The dipole moment μ_z of quadricyclane from energy bounds alone

Quadricyclane, C₇H₈, has the SMILES C1C2C3C2C2C1C32, whose order numbers its heavy atoms. The conformer taken has these (x, y, z) in Å and their images under x → −x and y → −y: C1 (0, 0, −1.48), C2 (0, −1.15, −0.48), C3 (−0.76, −0.78, 0.78), H on C1 (−0.89, 0, −2.12), H on C2 (0, −2.19, −0.81), H on C3 (−1.45, −1.43, 1.30). Ĥ is the Coulomb Hamiltonian of 8 electrons (42 more are frozen) in 6 orbitals: 10a₁² 5b₁² 3a₂² 7b₂² of Hartree–Fock (RHF) in cc-pVDZ, and the span of their 2 most occupied MP2 natural virtuals. Its rounded integrals define a finite-basis problem, not the continuum one. Energies are in mEh, with totals counted from E(RHF) = −269.637 Eh. The Fock levels are 10a₁ −436, 5b₁ −397, 3a₂ −388, 7b₂ −332, 6b₁ 368 and 4a₂ 504. Percentages are uncertified weights of vectors in excitations i → a of the RHF determinant (only the largest are listed).

ψ is the lowest of 33 ¹A₁ states (in C₂v), and A is the dipole moment μ_z, Σqz over all charges q, about the centre of nuclear charge (in D). Operators are projected on these states. Enclose ⟨A⟩ in ψ from the concavity of the lowest energy of Ĥ + λA, using a sharp floor under the second level and these trial states, found anew at each λ in fixed orbitals: Ritz vectors in the Hartree–Fock determinant's Krylov spaces. Bounds are rounded outwards. Widths are taken from the printed bounds; other table entries, intermediate steps and diagnostics use unrounded values.

As exceptions, the worked example's bounds on ⟨A⟩, its δ, each λ* and ratios quoted in the text come from the printed numbers. The Ritz bound U is rounded up, and Temple's L down.

Shell by shell, RHF gives 6.762 (frozen electrons) − 2×0.534 (10a₁) + 2×0.144 (5b₁) − 2×0.434 (3a₂) − 2×2.549 (7b₂) ≈ 0.02. A's spectrum lies between A₋ = −13.1 and A₊ = 6.7. With ψ as a trial state, the lowest ¹A₁ level of Ĥ + λA obeys E₀(λ) ≤ E₀(0) + λ⟨A⟩. So ⟨A⟩ is enclosed by a Ritz bound U ≥ E₀(0) and Temple's L = E − σ²/(β − E) ≤ E₀(±λ), where E and σ are a trial state's mean energy and spread. β is the second level (at λ = 0, 97% 5b₁ → 6b₁) rounded down, and is proved by an untimed Cholesky factorization after lifting the lowest state. λ is in mEh per D.

Krylov 4 (4 functions) has U = −19.21677. At λ = 0.5, L = −19.225861 − 1.7333²/(511 + 19.225861) ≈ −19.23153, so ⟨A⟩ ≥ (−19.23153 + 19.21677)/0.5 ≈ −0.030. At λ = −0.5, L = −19.223502 − 1.8042²/(512 + 19.223502) ≈ −19.22963, so ⟨A⟩ ≤ (−19.21677 + 19.22963)/0.5 ≈ 0.026.
λ | E | σ | β | L | ⟨A⟩
−2 | −19.33838 | 2.37 | 514 | −19.34895 | ≤ 0.067
−1 | −19.24602 | 1.95 | 513 | −19.25313 | ≤ 0.037
−0.5 | −19.22350 | 1.80 | 512 | −19.22963 | ≤ 0.026
−0.2 | −19.21757 | 1.75 | 512 | −19.22335 | ≤ 0.033
−0.1 | −19.21686 | 1.74 | 512 | −19.22255 | ≤ 0.058
0 | −19.21678 | 1.73 | 512 | −19.22242 | –
0.1 | −19.21733 | 1.72 | 511 | −19.22294 | ≥ −0.062
0.2 | −19.21851 | 1.72 | 511 | −19.22411 | ≥ −0.037
0.5 | −19.22586 | 1.73 | 511 | −19.23153 | ≥ −0.030
1 | −19.25081 | 1.81 | 510 | −19.25702 | ≥ −0.041
2 | −19.34857 | 2.15 | 509 | −19.35736 | ≥ −0.071

Summed over excited states, the uncertified curvature −E₀″(0) is χ = 2×3.31²/531 (97% 5b₁ → 6b₁) + 2×2.75²/650 (96% 3a₂ → 4a₂) + … ≈ 0.0648. If the uncertainty δ = U − L(0) = 0.00565 and χ stayed constant, ±λ would give a width of 2δ/λ + χλ, which is least, 0.054, at λ* = √(0.01130/0.0648) ≈ 0.42. Of the actual 0.056, rounding aside, about 59% comes from curvature, 25% from the errors of L and the rest from the error of U.

For each trial space, trying round λ in a range set by λ*, the excitation gap and A's spread, and with the width in units of 0.0200, the distance from RHF's 0.0179 to the uncertified true −0.0021:
trial | dimension | ms each | δ | λ* | best λ tried | lower | upper | width
RHF | 1 | <0.1 | 41 | 36 | 20, −50 | −3.2 | 2.8 | 300
Krylov 2 | 2 | 0.1 | 1.1 | 5.8 | ±5 | −0.39 | 0.39 | 39
Krylov 4 | 4 | 0.2 | 0.0056 | 0.42 | ±0.5 | −0.030 | 0.026 | 2.8
Krylov 6 | 6 | 0.2 | 9.8×10⁻⁵ | 0.055 | ±0.05 | −0.0057 | 0.0015 | 0.36

From Krylov 4 to Krylov 6, δ shrinks 57-fold and the width 7.8-fold. The RHF value, 0.01786, is first excluded by Krylov 6, and that proves that correlation in this space lowers ⟨A⟩ by 0.0163 to 0.0236 D. The sign of ⟨A⟩ is left open. Of the uncertified shift, −0.0200, changes of occupation (chiefly 10a₁ −0.010, 3a₂ −0.006, 7b₂ −0.014, 6b₁ +0.019 and 4a₂ +0.016) supply −0.0194. The other −0.0006 is off-diagonal, A_pq times the density matrix, with its largest terms from 5b₁–6b₁ (2×2.49×(−0.00114) ≈ −0.0057) and 3a₂–4a₂ (2×2.15×0.00118 ≈ 0.0051).